Anharmonic zero-point energy of BrSeI

In dimensionless normal coordinates q ∈ ℝ³, without rotational and Coriolis terms, model BrSeI by H = Σωᵢ(pᵢ² + qᵢ²)/2 + V₃ + V₄ + 0.003Σqᵢ⁶, with pᵢ = −i∂ᵢ. In cm⁻¹, ω₁ = 282 (Se–Br stretch), ω₂ = 237 (Se–I stretch) and ω₃ = 86 (bend), and

V₃ = −11q₁³ + 3.1q₁²q₂ − 2q₁²q₃ − 4q₁q₂q₃ + 2.2q₁q₃² − 8.6q₂³ − 2.6q₂²q₃ − 1.2q₃³,
V₄ = 0.57q₁⁴ − 0.23q₁²q₂² − 0.63q₁²q₃² + 0.41q₂⁴ − 0.25q₂²q₃² + 0.042q₃⁴.

These are the leading terms, rounded, of a fit to B3LYP/def2-TZVPP gradients, and the sextic wall is added by hand. Bound the lowest eigenvalue E. All claims are about this model, not about experiment.

Bounds, including any figure marked "at least", are rounded outwards (lower ones down, upper ones up), and the threshold for t is rounded up. Widths and percentages come from the printed numbers.

The wall is needed. Without it, the potential along q = t(1, 0, 1) is 184t² − 12t³ − 0.018t⁴, negative beyond t = 15.0, so a wave packet moved out there has arbitrarily low energy.

The harmonic ground state has energy 302.5, plus ¾(0.57 + 0.41 + 0.042) + ¼(−0.23 − 0.63 − 0.25) = 0.489 from V₄ and 0.016875 from the wall. So E ≤ 303.005875. At second order, V₃'s mean slopes lower this by 15.4²/564 + 11.35²/474 + 4.1²/172 = 0.7900, and its three-quantum states by 0.2030 (0.1073 from q₁³). The result, 302.0129, is no bound.

For polynomials Wᵢ(q), ‖(∂ᵢ + Wᵢ)ψ‖² ≥ 0 says that pᵢ² ≥ ∂ᵢWᵢ − Wᵢ². So E ≥ L if the potential plus Σωᵢ(∂ᵢWᵢ − Wᵢ²)/2 − L is a sum of squares. A semidefinite program finds W and a Gram matrix of size 20, which are then made exact and checked. The slack is the distance from L to the best upper bound, 302.0173, relative to the 0.989 by which the harmonic state lies above that.

terms in Wᵢ | coefficients | L | slack | time
linear | 12 | 243.9 | 5880% | 100 ms
linear, and qᵢ², qᵢ³ | 18 | 297.1 | 497% | 90 ms
any quadratic (without qᵢ³) | 30 | 298.4 | 366% | 100 ms
cubic in qᵢ and one other mode | 48 | 300.6 | 143% | 200 ms
any cubic | 60 | 301.995 | 2.3% | 200 ms

Ritz's method gives E ≤ 302.219 with up to 2 quanta (10 states), 302.0176 with up to 4 quanta (35 states) and 302.0173 with up to 6 quanta (84 states). Up to 14 quanta change none of these digits.

The last certificate's largest terms are

W₁ ≈ 0.9996q₁ − 0.0389q₁² − 0.0373 + 0.0071q₁q₂ − 0.0068q₂q₃
W₂ ≈ 0.9995q₂ − 0.0362q₂² − 0.0319 − 0.0087q₂q₃ − 0.0069q₁q₃
W₃ ≈ 0.9997q₃ − 0.0359 − 0.0139q₃² + 0.0107q₁q₃ − 0.0065q₂²

To first order, −11q₁³ calls for 3·(−11)/846 = −0.039 as the coefficient of q₁² in W₁; the optimum has −0.039. The dual program is a relaxation: it minimizes the energy over moments of q that obey just these inequalities. The next table gives the fall in L when one Wᵢ alone is kept linear, and uncertified moments for linear W / cubic W / the best Ritz state.

mode | loss | ⟨q⟩ | ⟨q²⟩ | ⟨q⁴⟩
1 (282) | 23 | 0.027 / 0.055 / 0.055 | 0.645 / 0.505 / 0.505 | 40.19 / 0.72 / 0.77
2 (237) | 18 | 0.021 / 0.048 / 0.048 | 0.612 / 0.504 / 0.504 | 31.43 / 0.74 / 0.77
3 (86) | 1.7 | 0.030 / 0.048 / 0.048 | 0.632 / 0.505 / 0.505 | 31.46 / 0.77 / 0.77

Of the first row's slack, the second row (one-mode terms) removes 92%, and the fourth (those and pairs of modes) 98%. For this model of BrSeI, 301.995 ≤ E ≤ 302.0173, a width of 0.0074% of E. The harmonic value 302.5 is too high by at least 0.48, and the second-order one is not excluded. With the wall raised from 0.003, the same methods give [302.023, 302.053] (width 0.030) at 0.009 and [302.098, 302.176] (width 0.078) at 0.03.

Gaps and ratios use the printed bounds unless stated. Intermediate decimals and uncertified values are each rounded from full precision. The final lower bound is the row 'any cubic', and needs its whole certificate, not just the terms printed.